Barta's bound for the XY model on a 10-site fragment of the face-centred cubic lattice

For 10 spins 1/2, H = Σ (−SᵢˣSⱼˣ − SᵢʸSⱼʸ) over 15 bonds: 1–2, 2–5, 2–6, 2–7, 3–5, 3–8, 4–6, 4–10, 5–7, 5–8, 5–9, 6–7, 6–9, 6–10, 7–9. Bound the lowest energy E with total Sᶻ = 0, and the step from E to the lowest energy with Sᶻ = 1.

Bounds are rounded outwards (lower ones down, upper ones up) unless marked “about”, and the stars' minima are rounded down. Errors and the step's range come from the printed bounds.

Every exchange element is −1/2, though the graph has odd loops, so E ≥ min Hψ/ψ for any ψ > 0 on the 252 configurations with 5 spins down. If a counts antiparallel bonds, ψ = 1 has Hψ/ψ = −0.5a. As a is at most 11 and averages 15×2×5×5/(10×9) = 25/3, −5.5 ≤ E ≤ −4.166.

Take ψ = tᵃ with t = 1.11. Exchanging an antiparallel bond's spins adds −½t^(the change in a) to the diagonal energy. The worst configuration at each a:
a | configurations | down spins of the worst | Hψ/ψ
11 | 16 | {1,3,4,5,6} | −½(2 + 3t⁻¹ + 2t⁻² + 4t⁻³) ≥ −4.626
10 | 44 | {2…6} | −½(t + 5 + 4t⁻¹) ≥ −4.857
9 | 64 | {2,3,4,5,7} | −½(t² + 5t + 2 + t⁻¹) ≥ −4.842
8 | 64 | {1…5} | −½(t³ + 2t² + 2t + 2 + t⁻¹) ≥ −4.477
7 | 30 | {2,3,4,5,8} | −½(t⁴ + t³ + 2t + 2 + t⁻¹) ≥ −4.004
6 | 20 | {1,2,3,5,7} | −½(t⁵ + t³ + t² + 2t + 1) ≥ −3.753
5 | 10 | {2,5,6,7,9} | −½(5t³) ≥ −3.420
4 | 4 | {1,2,3,5,8} | −½(t⁵ + t⁴ + t³ + t²) ≥ −2.902
So E ≥ −4.857. Raising t worsens the row a = 9, and lowering it a = 10. Numerically, those values of a hold 30% and 34% of the true state's weight.

For comparison, a star of d bonds with Sᶻ = m has its lowest level at −Δ/4 − ½√((d+1)²/4 + (Δ² − 1)m²) if |m| ≤ (d − 1)/2, where Δ = 0 is the zz coupling. Its polarized states, at Δd/4, lie higher. H is half the sum of the stars of 1, 2, 3, 4 and 5 bonds around every site, with the minima −2/4, −½√(1.5² − 1×0.5²), −4/4, −½√(2.5² − 1×0.5²) and −6/4, so E ≥ ½(−0.5 − 4×0.708 − 1 − 2×1.225 − 2×1.5) = −4.891.

The eigenvector certifies −4.46549 ≤ E ≤ −4.46548. Barta's and Rayleigh's bounds, each optimized, with parameters counted after symmetry and errors relative to that upper end:
  tᵃ (1 parameter): −4.853 (8.7%) and −4.379 (1.9%)
  a factor per bond (8 parameters): −4.584 (2.7%) and −4.4607 (0.11%)
  + pairs at distance 2 (13 parameters): −4.491 (0.57%) and −4.46511 (0.0083%)
  + all pairs (13 parameters): −4.491 (0.57%) and −4.46511 (0.0083%)
Rayleigh's best t is about 1.198, and at its unrounded value Barta's bound is about −5.1.

With 4 spins down, such functions give [−4.357, −4.31509]. So by them alone the step lies between −4.357 + 4.46511 = 0.10811 and −4.31509 + 4.491 = 0.17591. That sector's eigenvector certifies [−4.31561, −4.31560], and the two eigenvectors narrow the difference to [0.14987, 0.14989].